Is there a gap in a four-state chain with the moves 02 ↔ 13, 10 ↔ 12 and 20 ↔ 30?

Each site of an infinite chain has the states |0⟩, |1⟩, |2⟩, |3⟩, and H = Σhᵢ, where hᵢ acts on 2 consecutive sites as 3P₁ + 3P₂ + P₃ + P₄, with orthogonal projectors on
P₁: |02⟩ − 3|13⟩
P₂: 2|10⟩ − 3|12⟩
P₃: 2|20⟩ − 3|30⟩
P₄: the span of |23⟩, |31⟩
Bound Δ, the infimum of the positive spectrum over all finite defects and domain walls between zero-energy states.

All bounds are rounded outwards (lower ones down, upper ones up). The percentage width comes from the printed bounds.

Up to period 3, the repeating patterns on which no term acts are 0, 1, 2 and 3.

Upper bounds. H maps a finite defect in such patterns only to other shapes and positions of it, and any positive level among these is at least Δ. A search of thousands of defects for low levels gave these examples:
- …111 3 111…, …111 02 111… and …111 22 111… form a closed class, which stays in place. On it 130H = [[481,−117,0], [−117,159,−180], [0,−180,270]]. Here the lowest level is at most 0.05348, a root of 130x³ − 910x² + 1563x − 81.
- …333 0 222…, …333 20 222…, …333 13 222… and …333 213 222… form a closed class, which stays in place. On it 130H = [[129,−60,−117,0], [−60,79,0,−117], [−117,0,481,0], [0,−117,0,351]]. Here the lowest level is at most 0.02150, a root of 325x⁴ − 2600x³ + 6175x² − 3900x + 81.
- …333 1 000… belongs to a closed class of 10 shapes, which stays in place. Here the lowest level is at most 0.01404.

On 3 sites, h₁+h₂ splits the strings on which it acts into connected classes. Those with the lowest nonzero levels are:
020 030 100 120 130: [[79,−60,0,0,−117], [−60,90,0,0,0], [0,0,120,−180,0], [0,0,−180,310,−60], [−117,0,0,−60,441]]/130, eigenvalues 0, 0.109, 0.989, 3.01, 3.89
021 131: [[3,−9], [−9,37]]/10, characteristic polynomial 10x² − 40x + 3, eigenvalues (20 − √370)/10, (20 + √370)/10
023 133: [[13,−9], [−9,27]]/10, characteristic polynomial 10x² − 40x + 27, eigenvalues (20 − √130)/10, (20 + √130)/10
031 (and 6 more with this spectrum): 1
103 123: [[12,−18], [−18,40]]/13, characteristic polynomial 13x² − 52x + 12, eigenvalues (26 − 2√130)/13, (26 + 2√130)/13
200 300 (and 3 more with this spectrum): [[4,−6], [−6,9]]/13, eigenvalues 0, 1
202 213 302 313: [[79,−117,−60,0], [−117,351,0,0], [−60,0,129,−117], [0,0,−117,481]]/130, characteristic polynomial 325x⁴ − 2600x³ + 6175x² − 3900x + 81, eigenvalues 0.0215, 0.958, 3.04, 3.98
220 230: [[4,−6], [−6,22]]/13, characteristic polynomial 13x² − 26x + 4, eigenvalues (13 − 3√13)/13, (13 + 3√13)/13
231: 2
310 312: [[25,−18], [−18,40]]/13, eigenvalues 1, 4

Lower bounds. Let εₘ be the least nonzero level of m consecutive terms with open ends. Terms more than 1 apart commute, so their products are ≥ 0, and ‖h‖ ≤ 3. Squaring the block and adding its translates, as Knabe did, then gives Δ ≥ (mεₘ − 3)/(m − 1), which no length below makes positive. More flexibly, a semidefinite program makes Σᵢⱼhᵢhⱼ/(m − |i − j|) − γΣhᵢ/m + Y⊗1 − 1⊗Y ≥ 0 on the block, where Y acts on the excited states of m − 1 terms, within each class of strings that they connect. Over all translates Y cancels and only distant products are missing, so H² ≥ γH and Δ ≥ γ.
m | largest matrix | εₘ ≥ | in the class of | unknowns in Y | γ | seconds
2 | 5 | 0.0214 | 202 | 5 | fails (≈ −1.5) | 0.04
3 | 10 | 0.0140 | 2020 | 56 | fails (≈ −0.11) | 0.1
4 | 25 | 0.0140 | 20200 | 422 | fails (≈ −0.019) | 0.6
5 | 50 | 0.0140 | 032020 | 2788 | 0.00830 | 11

What mattered at m = 5. Each version of that inequality is limited by a worst block state (uncertified), whose products at distance 0, 1, … add up to about the best γ, in units of its energy. With Y = 0 it has 24, 21, 17, 28, 10% of its energy on successive terms (averaged over degenerate states), whereas Y forces equal shares.
version | % of its energy in the leading parts of h | products by distance | γ
Y = 0 | P₄: 66, P₁: 29, P₃: 5 | 1.576, −1.932, ≈0, ≈0, ≈0 | none
no products beyond distance 1 | P₄: 40, P₃: 31, P₁: 29, the rest: <1 | 1.586, −2.038 | none
full | P₃: 48, P₄: 25, P₁: 24, P₂: 3 | 1.5332, −1.7192, 0.1933, 0.0011, ≈0 | 0.00830

So 0.00830 ≤ Δ ≤ 0.01404, a width of 41% of the upper bound.